One electron on the bare nuclei of C₃H₇NO₂ (SMILES COCC(N)=O)

The 13 nuclei of C₃H₇NO₂ are fixed by this idealized Z-matrix, in bohr and degrees:
C1
O2 C1 2.7
C3 O2 2.7 C1 111
C4 C3 2.9 O2 112 C1 180
N5 C4 2.6 C3 115 O2 −15
O6 C4 2.3 C3 124 O2 170
H7 C1 2.05 O2 111 C3 60
H8 C1 2.05 O2 108 C3 180
H9 C1 2.05 O2 110 C3 −60
H10 C3 2.05 O2 109 C1 −60
H11 C3 2.05 O2 110 C1 60
H12 N5 1.9 C4 118 C3 175
H13 N5 1.9 C4 118 C3 15
One nonrelativistic electron in ℝ³ has H = −½Δ − Σ Zᵢ/rᵢ in atomic units. We enclose the deepest levels of this ion, C₃H₇NO₂⁴⁷⁺.

Bounds are rounded outwards (lower ones down, upper ones up). Percentages come from the printed numbers.

Near a nucleus Z, the other 12 attract by Φ + U₁ + U₂ + …, where the multipole Uₗ has the angular mean square (Mₗrˡ)²/(2l+1), so M₁ is the field. Its 1s level should be near e = −Z²/2 − Φ. Distances are shown rounded, but all sums use them unrounded.
C1: Φ = 8/2.7 + 6/4.45 + 6/7.05 + 7/7.74 + 8/9.01 + 3×1/2.05 + 1/4.90 + 1/4.93 + 1/9.61 + 1/6.78 ≈ 9.076, so e ≈ −27.076. The fields, 1.1 from O2, 0.30 from C3, 0.24 from H7, 0.24 from H8 and 8 more, combine to M₁ = 1.54; M₂ = 0.377 and M₃ = 0.252.
O2: Φ = 2×6/2.7 + 6/4.64 + 7/5.05 + 8/6.81 + 1/3.93 + 1/3.86 + 2×1/3.91 + 1/3.89 + 1/6.92 + 1/4.18 ≈ 9.964, so e ≈ −41.964. The fields, 0.82 from C1, 0.82 from C3, 0.28 from C4, 0.27 from N5 and 8 more, combine to M₁ = 1.15; M₂ = 0.500 and M₃ = 0.186.
C3: Φ = 6/4.45 + 8/2.7 + 6/2.9 + 7/4.64 + 8/4.60 + 1/4.96 + 1/6.20 + 1/4.93 + 2×1/2.05 + 1/6.38 + 1/4.84 ≈ 11.532, so e ≈ −29.532. The fields, 1.1 from O2, 0.71 from C4, 0.38 from O6, 0.32 from N5 and 8 more, combine to M₁ = 1.15; M₂ = 0.413 and M₃ = 0.275.
C4: Φ = 6/7.05 + 8/4.64 + 6/2.9 + 7/2.6 + 8/2.3 + 1/7.66 + 1/8.50 + 1/7.63 + 1/4.05 + 1/4.03 + 2×1/3.87 ≈ 12.204, so e ≈ −30.204. The fields, 1.5 from O6, 1.0 from N5, 0.71 from C3, 0.37 from O2 and 8 more, combine to M₁ = 0.062; M₂ = 0.806 and M₃ = 0.425.
N5: Φ = 6/7.74 + 8/5.05 + 6/4.64 + 6/2.6 + 8/4.26 + 1/8.76 + 1/8.66 + 1/8.50 + 1/6.12 + 1/5.78 + 2×1/1.9 ≈ 9.572, so e ≈ −34.072. The fields, 0.89 from C4, 0.44 from O6, 0.31 from O2, 0.28 from C3 and 8 more, combine to M₁ = 1.53; M₂ = 0.473 and M₃ = 0.224.
O6: Φ = 6/9.01 + 8/6.81 + 6/4.60 + 6/2.3 + 7/4.26 + 1/9.34 + 1/10.6 + 1/9.43 + 1/5.10 + 1/5.29 + 1/4.69 + 1/5.92 ≈ 8.471, so e ≈ −40.471. The fields, 1.1 from C4, 0.39 from N5, 0.28 from C3, 0.17 from O2 and 8 more, combine to M₁ = 2.06; M₂ = 0.621 and M₃ = 0.227.

Cutting space into disjoint balls and their exterior, with Neumann conditions, lowers every level. For a nucleus alone in a ball of radius d, the slopes of hydrogen's regular s and p solutions at Zd give floors, in units of Z²: O (d = 0.7) has its first two levels above −0.503×64 and −0.181×64; N (d = 0.8) has its first two levels above −0.503×49 and −0.181×49; C (d = 0.8) has its first two levels above −0.509×36 and −0.193×36; H (d = 0.6) has no level under −2.557. In C4's ball the others attract by at most Σ Z/(distance − 0.8) ≈ 6/6.25 + 8/3.84 + 6/2.1 + 7/1.8 + 8/1.5 + 1/6.86 + 1/7.70 + 1/6.83 + 1/3.25 + 1/3.23 + 2×1/3.07, which rounds up to 16.9. The exterior's potential is harmonic, so it is lowest on some ball's surface. For each ball, here are that attraction, the floors under its first two levels, and the floor under the potential on its surface.
ball | others | first | second | surface
C1 | 12.0 | −30.4 | −19.0 | −19.5
O2 | 12.5 | −44.7 | −24.1 | −24.0
C3 | 15.4 | −33.8 | −22.4 | −22.9
C4 | 16.9 | −35.3 | −23.9 | −24.4
N5 | 12.6 | −37.3 | −21.5 | −21.4
O6 | 10.6 | −42.8 | −22.2 | −22.1
H13 (the worst H) | 14.5 | −17.1 | – | −16.2
So at most 6 levels lie under ρ = −24.4, set by C4's surface, and the ground energy is at least −44.7, against −1152 for the united atom.

With that count, Temple's lower bound lies about σ²/(−24.4 − e) under the energy of a trial function with variance σ². A plain 1s has σ² ≈ M₁²/Z² + 9M₂²/2Z⁴ + 45M₃²/Z⁶. The factor 1 + Σ Uₗ(1/(lZ²) + r/((l+1)Z)), over l ≤ L, cancels those multipoles and gains about 9M₁²/4Z⁴ + 15M₂²/2Z⁶ + 525M₃²/8Z⁸.
C1: σ² ≈ 1.54²/36 + 0.377²/288 + 0.252²/1037 ≈ 0.066, and with every remainder bounded it is at most 0.067, costing 0.067/2.68 = 0.025. Polarizing gains 0.0041 + 2.3×10⁻⁵ + 2.5×10⁻⁶, and leaves σ² ≤ 0.0012, 0.00027, 0.00019 for L = 1, 2, 3.
O2: σ² ≈ 1.15²/64 + 0.500²/910 + 0.186²/5825 ≈ 0.021, and with every remainder bounded it is at most 0.022, costing 0.022/17.6 = 0.0013. Polarizing gains 0.00073 + 7.2×10⁻⁶ + 1.4×10⁻⁷, and leaves σ² ≤ 0.00030, 1.2×10⁻⁵, 4.6×10⁻⁶ for L = 1, 2, 3.
C3: σ² ≈ 1.15²/36 + 0.413²/288 + 0.275²/1037 ≈ 0.037, and with every remainder bounded it is at most 0.038, costing 0.038/5.13 = 0.0074. Polarizing gains 0.0023 + 2.7×10⁻⁵ + 3.0×10⁻⁶, and leaves σ² ≤ 0.00078, 0.00017, 6.2×10⁻⁵ for L = 1, 2, 3.
C4: σ² ≈ 0.062²/36 + 0.806²/288 + 0.425²/1037 ≈ 0.0025, and with every remainder bounded it is at most 0.0027, costing 0.0027/5.80 = 0.00047. Polarizing gains 6.7×10⁻⁶ + 0.00010 + 7.1×10⁻⁶, and leaves σ² ≤ 0.0026, 0.00024, 2.6×10⁻⁵ for L = 1, 2, 3.
N5: σ² ≈ 1.53²/49 + 0.473²/534 + 0.224²/2614 ≈ 0.048, and with every remainder bounded it is at most 0.049, costing 0.049/9.67 = 0.0051. Polarizing gains 0.0022 + 1.4×10⁻⁵ + 5.7×10⁻⁷, and leaves σ² ≤ 0.00063, 7.1×10⁻⁵, 4.6×10⁻⁵ for L = 1, 2, 3.
O6: σ² ≈ 2.06²/64 + 0.621²/910 + 0.227²/5825 ≈ 0.067, and with every remainder bounded it is at most 0.068, costing 0.068/16.1 = 0.0042. Polarizing gains 0.0023 + 1.1×10⁻⁵ + 2.0×10⁻⁷, and leaves σ² ≤ 0.00065, 5.9×10⁻⁵, 4.5×10⁻⁵ for L = 1, 2, 3.

Lehmann's method treats the 6 functions together: if (H−λ)(H−ρ) is negative on the span of m of them, m levels lie between λ and ρ. Terms between sites are bounded by Cauchy–Schwarz. This and Ritz's upper bounds take 1.0 s of interval arithmetic. The table has each level's enclosure without polarization, its widths before rounding as L grows, and the best enclosure.
level | near | L=0 | widths at L=1, 2, 3 | best | width/Φ
1 | O2 | [−41.9649, −41.9636] | 2×10⁻⁵, 6×10⁻⁷, 2×10⁻⁷ | [−41.9643489, −41.9643485] | 4×10⁻⁶%
2 | O6 | [−40.4749, −40.4707] | 4×10⁻⁵, 3×10⁻⁶, 2×10⁻⁶ | [−40.473071, −40.473068] | 4×10⁻⁵%
3 | N5 | [−34.0774, −34.0723] | 6×10⁻⁵, 7×10⁻⁶, 4×10⁻⁶ | [−34.074550, −34.074544] | 6×10⁻⁵%
4 | C4 | [−30.20398, −30.20351] | 0.0004, 4×10⁻⁵, 6×10⁻⁶ | [−30.203640, −30.203633] | 6×10⁻⁵%
5 | C3 | [−29.5394, −29.5319] | 0.0002, 3×10⁻⁵, 1×10⁻⁵ | [−29.53431, −29.53429] | 0.0002%
6 | C1 | [−27.101, −27.076] | 0.0004, 9×10⁻⁵, 6×10⁻⁵ | [−27.08026, −27.08019] | 0.0008%

The O levels spread over at least 1.49, from O2 up to O6. The C levels spread over at least 3.12, from C4 up to C1. To more digits C1's e is in [−27.0760367, −27.0760366], so level 6 lies between 0.00415 and 0.00423 below it. The balls' −44.7 was 6.5% too low.